Frustrating spins 1 on a pair of butterflies linked at the wing tips

All 8 sites have spin s = 1. H = Σ J Sᵢ·Sⱼ over 12 bonds:
J = 2 on 1–2, 3–7, 4–8, 5–6
J = 1 on 2–3, 2–4, 6–7, 6–8
J = x on 1–3, 1–4, 5–7, 5–8
As x rises from 0, bound the first point x* at which the ground state's total spin changes.

Bounds are rounded outwards (lower ones down, upper ones up), and the intercepts and slopes of the states' lines are rounded up.

Write H = A + xB. For x ≤ 0, Lieb–Mattis applies to the sublattices {1,3,4,6} and {2,5,7,8}, of spins 4×1 = 4 and 4×1 = 4, so S = 0. Let E be the lowest energy with S = 0, and F that of the other 8 sectors. Certified diagonalization (<0.1 s) gives, at x = 0:
S | multiplets | energy ≥ | slope ⟨B⟩ ≤
0 | 91 | −17.549 | 2.743
1 | 232 | −16.766 | 2.887
2 | 280 | −15.235 | 3.070
3 | 238 | −12.770 | 3.329
The 5 sectors left out have energy ≥ −9.441.

Split B into solvable pieces, with S(…) summing spins:
  S₁·S(3,4) ≥ −1×(2 + 1) = −3; likewise S₅·S(7,8)
So B ≥ −2×3 = −6. By Weyl, F ≥ −16.766 − 6x while E's state at x = 0 gives E ≤ −17.548 + 2.743x, so x* ≥ 0.782/8.743 ≥ 0.0894.

E and F are concave, so they lie above their chords and below their states' lines ⟨A⟩ + x⟨B⟩. The spin holds while one of E's lines is under F's chords, and has changed once one of F's lines is under E's chords.
x = 2: E ≥ −18.96 with line −10.916 − 4.021x, and F ≥ −18.783 (S = 1) with line −10.198 − 4.291x.
  −17.548 + 2.743x minus F's chord is −0.782 at 0 and 6.721 at 2, so x* ≥ 2×0.782/7.503 ≥ 0.20.
x = 1: E ≥ −16.001 with line −15.999 + 0.001x, and F ≥ −15.227 (S = 1) with line −14.173 − 1.052x.
  [0, 1] is safe: at worst, where two of E's lines meet at 1.549/2.742, −15.998 < −15.897.
  −15.999 + 0.001x minus F's chord is −0.771 at 1 and 2.786 at 2, so x* ≥ 1 + 1×0.771/3.557 ≥ 1.21.
x = 1.5: E ≥ −17.143 with line −12.222 − 3.28x, and F ≥ −16.759 (S = 1) with line −11.101 − 3.771x.
  [1, 1.5] is safe: at worst, where two of E's lines meet at 3.777/3.281, −15.997 < −15.691.
  [1.5, 2] is safe: at worst, at 2, −18.958 < −18.783.

So S = 0 for every x up to 2, and x* is larger, if it exists. Classical spins start to cant near 0.500. Further diagonalization finds a ground state with S = 0 at x = 3, 5 and 10.